Spin- and valley-polarized electrons in graphene's n = 1 Landau level at ν = 1/5 with Rytova–Keldysh repulsion: bounds in the thermodynamic limit

Spin- and valley-polarized electrons are restricted to graphene's n = 1 Landau level of the infinite plane, at filling ν = 1/5. In units of the magnetic length ℓ and e²/ℓ, the potential's Fourier transform is 2πf(q)/q with f = 1/(1 + 2 q), the level's form factor is F(q) exp(−q²/4) with F = 1 − (1/4) q², and a uniform background cancels the q = 0 term. Bound e, the least energy per particle of a translation-invariant state.

Bounds are rounded outwards (lower ones down, upper ones up). Gaps come from the printed numbers.

A full level has the exchange energy −X, with X = ½∫ f F² exp(−q²/2) dq ≈ 0.23616 (rounded up), and uniform Hartree–Fock has e₀ = −νX ≈ −0.0472. Fourier components b_G of the local filling add Σ b_G² U(G)/(2ν), where U is the direct minus the exchange potential. These periodic states (the crystals are triangular), averaged over translations, bound e from above. Each shows its first shells with |b_G| > 0.002, with U at the unrounded G, and r collects the other shells and the rounding.
Stripes of wave number 1.1, G ≈ 1.10, 2.20, 3.30: e₀ + (5/2)·[2·0.187²·(−0.358) + 2·0.151²·(−0.353) + 2·0.101²·(−0.269) + r] ≤ −0.169, with r ≈ −0.0022.
Electron crystal, G ≈ 1.20, 2.09, 2.41: e₀ + (5/2)·[6·0.139²·(−0.379) + 6·0.067²·(−0.362) + 6·0.047²·(−0.336) + r] ≤ −0.1952, with r ≈ −0.0011.
Two-electron bubbles, G ≈ 0.85, 1.48, 1.70: e₀ + (5/2)·[6·0.137²·(−0.245) + 6·0.053²·(−0.396) + 6·0.027²·(−0.389) + r] ≤ −0.155, with r ≈ −0.0075.
Three-electron bubbles, G ≈ 0.70, 1.20, 1.39: e₀ + (5/2)·[6·0.136²·(−0.090) + 6·0.050²·(−0.379) + 6·0.023²·(−0.395) + r] ≤ −0.112, with r ≈ −0.009.

The pair projector on relative angular momentum m has the Fourier transform 4π L_m(q²) exp(−q²/2), with Laguerre's L_m. A positive-definite interaction costs at least its Hartree energy less its self-energy, which for that projector is ν − (−1)^m per particle. Pairs with even m don't occur, so their energies can be changed freely, and the others can be lowered. So add any pair energies w_m with w_m ≤ 0 for odd m and P(q) = f F² + 2q Σ w_m L_m(q²) ≥ 0 for q ≥ 0. Then e ≥ −X − (4/5) Σ_even w_m + (6/5) Σ_odd w_m.
With w₀, …, w₂ = −0.04, −0.02, 0, Σ w_m L_m(x) = −0.06 + 0.02 x, at x = q². An exact root count shows P ≥ 0, with a local minimum of 0.0019 at q ≈ 1.55. So e ≥ −0.23616 + (−4/5)·(−0.04) + (6/5)·(−0.02) ≥ −0.2282.
With w₀, …, w₆ = −0.1103, −0.0584, −0.0292, −0.0121, −0.0043, −0.0013, 0, Σ w_m L_m(x) = −0.2156 + 0.1768 x − 0.1043 x²/2! + 0.0423 x³/3! − 0.0108 x⁴/4! + 0.0013 x⁵/5!, at x = q². An exact root count shows P ≥ 0, with local minima of 0.00017 at q ≈ 1.24, 0.00062 at q ≈ 2.39 and 0.098 at q ≈ 3.59. So e ≥ −0.23616 + (−4/5)·(−0.1438) + (6/5)·(−0.0718) ≥ −0.2073.

The table gives the best such bound, with w_m to six places, as more m are used, so its rows are separate certificates that can beat the more coarsely rounded working above. It also describes the dual optimum (uncertified): the rings where P = 0, which carry all its structure factor, and its pairs per particle in each channel, which would be 2/5 without correlations.
m ≤ | e ≥ | gap | first rings, q | pairs, m = 1, 3, … | time
0 | −0.2362 | 28% | – | – | 80 ms
2 | −0.2277 | 22% | 1.58 | 0 | 0.4 s
4 | −0.2114 | 11% | 1.32, 2.75 | 0, 0 | 0.2 s
6 | −0.2072 | 8.1% | 1.24, 2.38, 3.71 | 0, 0, 0 | 0.3 s
8 | −0.2064 | 7.6% | 1.22, 2.27, 3.38 | 0, 0, 0, 6×10⁻⁵ | 0.3 s
12 | −0.2064 | 7.6% | 1.22, 2.26, 3.37 | 0, 0, 0, 0.05 | 0.3 s
20 | −0.2062 | 7.4% | 1.21, 2.17, 2.67 | 0, 0, 0, 0.42 | 0.6 s
32 | −0.2061 | 7.4% | 1.20, 2.05, 2.41 | 0, 0, 0, 0.48 | 1 s
So −0.2061 ≤ e ≤ −0.1952, with the lower bound from the row m ≤ 32, whose own certificate isn't printed. Gaps are shares of e₀ − (−0.1952) = 0.148, and include the trial state's error.

Other fillings, with m ≤ 20:
ν | e ≥ | e ≤ | best state tried
1/6 | −0.1970 | −0.1884 | electron crystal
1/4 | −0.2165 | −0.2018 | electron crystal
1/3 | −0.2273 | −0.2073 | electron crystal
2/5 | −0.2318 | −0.2092 | electron crystal
1/2 | −0.2354 | −0.2108 | electron crystal